Weighted clusters for the SU(3) Heisenberg model on a partly bond-decorated star lattice, J = (1, 1)

SU(3) spins, each with three colours, sit on the infinite star lattice with an extra site on each bond of one kind. Its 2D cell has twelve sites (A1 to A6, B1 to B6), and A6(0,1) is A6 shifted by (0,1) cells. Each cell's 15 bonds form two symmetry classes:
class 1, J₁ = 1: A1–B1, A1–B2, A2–B3, A2–B6, A3–B2, A3–B4, A4–B1, A4–B4, A5–B3, A5–B5, A6–B5, A6–B6 (making hexagons)
class 2, J₂ = 1: A1–A2, A3–A6(0,1), A4–A5(−1,1) (original bonds, making dimers)
H = Σ J Pᵢⱼ counts each bond once. Pᵢⱼ swaps two sites' colours. Bound the ground-state energy per site, e.

Bounds are rounded outwards (lower ones down, upper ones up). Unless stated otherwise, gaps and percentages come from the printed numbers.

Let p₁, p₂ be the means of ⟨P⟩ over each class. Then e = p₁ + 0.25 p₂. The contents of Young diagrams with at most three rows show p₁ ≥ −1 on a bond and 2p₁ + p₂ ≥ −2 on a three-arm star (A1, A2, B1, B2). Multiplying by 0.5 and 0.25 and summing gives e ≥ −1.0000.

Any state bounds e from above. These repeat a unit along the given cell vectors, perhaps with commuting or disjoint gates on top, so that interval arithmetic can evaluate them on the infinite lattice.
optimized unit | repeated by | e ≤
twelve unentangled spins | (1,0) (0,1) | 10⁻⁶
two 6-site clusters | (1,0) (0,1) | −0.6842
two 6-site clusters joined by three 3-site gates | (1,0) (0,1) | −0.7099

For Anderson's cluster bound, spread one cell's total couplings, 12 for p₁ and 3 for p₂, over the matching terms in a cluster, to make an operator W. Averaged over its symmetry copies, ⟨W⟩ = 12e in the ground state, so e ≥ λ/12 for its lowest eigenvalue λ. The weights can be tuned, and other terms added with weights that cancel over equivalent places, since neither changes that average. These are five of 36 clusters tried with tuned weights, each the best trade-off of bound and simplicity in its size range, except II, picked as a weaker contrast:
I, a class-1 bond with its three neighbours: A1, B1, B2, A4, A2
II, a class-2 bond with its four neighbours: A1, A2, B1, B2, B3, B6
III, A1 with its three neighbours and three further sites: A1, A2, B1, B2, A3, A4, B4
IV, a class-1 hexagon with its three neighbours: A1, B1, A4, B4, A3, B2, A2, A6(0,1), A5(−1,1)
V, A1 with its three neighbours and seven further sites: A1, A2, B1, B2, A3, A4, B4, B3, B6, A6(0,1), A5(−1,1)

The table has certified lower bounds on e, with the number of free weights in brackets. The gap is from a row's best bound to the best trial state's energy, relative to 1.1266, that state's depth below the infinite-temperature energy 5/12.
cluster | sites | bonds by class | equal weights | tuned weights | added pair terms | added three-site terms | gap | seconds
I | 5 | 3+1 | −0.8955 | −0.8170 (2) | −0.8126 (3) | −0.8126 (4) | 9.1% | 0.1
II | 6 | 4+1 | −0.9572 | none free | none free | none free | 22% | <0.1
III | 7 | 6+1 | −0.8531 | −0.7986 (2) | −0.7848 (5) | −0.7778 (11) | 6.0% | 0.4
IV | 9 | 6+3 | −0.7756 | none free | none free | none free | 5.8% | 0.1
V | 11 | 8+3 | −0.8232 | −0.7620 (4) | −0.7546 (15) | not run | 4.0% | 8
On V, tuned weights close 54% of the gap from −0.8232 and added pair terms 6.5%. The 5 sites of I beat the 6 of II by 0.1446.

Number the sites of V from 1 to 11. Each row's terms share its weight evenly.
for | terms | equal weight | mean in a ground state of that W | tuned weight
p₁ | 1–3, 1–4 | 3 | −0.797 | 4.7
p₁ | 2–8, 2–9 | 3 | −0.976 | 0.3
p₁ | 3–6, 4–5 | 3 | −0.518 | 4
p₁ | 5–7, 6–7 | 3 | −0.690 | 3
p₂ | 1–2 | 1 | 0.090 | 1.4
p₂ | 5–10, 6–11 | 2 | −0.512 | 1.6
Equal weights let p₁ be −0.976 on 2–8 but −0.518 on the equivalent 3–6. Tuning gives these two terms the weights 0.15 and 2.0, and both means become −0.689 in a mixture of the tuned W's lowest states. For the Young diagrams [4,4,3], [5,3,3], [5,4,2], [6,3,2], [7,2,2], W's lowest levels are −9.1461, −9.1281, −8.9317, −8.9183, −8.3084, and no other sector goes below the least of them. With these rounded weights, interval Cholesky factorization proves W ≥ −9.1461, so e ≥ −0.7622. The table's −0.7620 comes from a separate certificate, with the weights tuned to seven decimals.

That optimum still tells apart operators that the lattice makes equivalent. Added terms equalize the sets (a), (b) and (c) in turn, each the best of up to four tried, using six of the eleven further free weights.
set | added terms | mean just before its turn | weight
(a) | P on 3–4 | −0.072 | 0.07
(a) | P on 3–7, 4–7 | −0.074 | 0.18
(a) | P on 8–9 | −1.000 | −0.25
(b) | P on 2–10, 2–11 | 0.118 | 0.05
(b) | P on 10–11 | −0.408 | −0.05
(c) | P on 1–8, 1–9 | 0.356 | −0.12
(c) | P on 2–3, 2–4 | 0.381 | 0.09
(c) | P on 3–11, 4–10 | 0.350 | −0.04
(c) | P on 7–10, 7–11 | 0.402 | 0.07
The six earlier weights are now 4.17, 1.4, 3.46, 2.97, 1.48, 1.52. With this rounding, W ≥ −9.0617, so e ≥ −0.7552, a gain of 0.007. With unrounded weights, the three steps bring 87%, 10% and 3% of the gain. The table's −0.7546 comes from a separate certificate, with all 15 free weights tuned to seven decimals.

The best lower bound is the table's entry for V with added pair terms, whose certificate isn't printed. So −0.7546 ≤ e ≤ −0.7099, which is 0.7099 to 0.7546 below the unentangled state's 0.
uncertified mean | optimum of cluster V | best trial state | difference × coefficient in e
p₁ | −0.6935 | −0.7362 | −0.0427
p₂ | −0.2439 | 0.1049 | 0.0872
The last column adds up to 0.0445, which differs from cluster V's gap of 0.0447 owing to rounding.

Reusing cluster IV, without added terms, at other values of J₂ gives these bounds, beside its uncertified means:
J₂ | e ≥ | p₁ | p₂
0.25 | −0.7517 | −0.76 | 0.17
0.5 | −0.7471 | −0.74 | −0.03
0.75 | −0.7552 | −0.71 | −0.23
1.25 | −0.8058 | −0.64 | −0.55
1.5 | −0.8434 | −0.48 | −0.96
2 | −0.9639 | −0.48 | −0.97
Used as a trial state at another J₂, the original ground state has energy e + (0.25 p₂)(J₂ − 1), which can't be below that row's bound. Since e ≤ −0.7099, J₂ = 0.25 gives p₂ ≤ (−0.7517 + 0.7099)/(−0.1875) ≤ 0.223.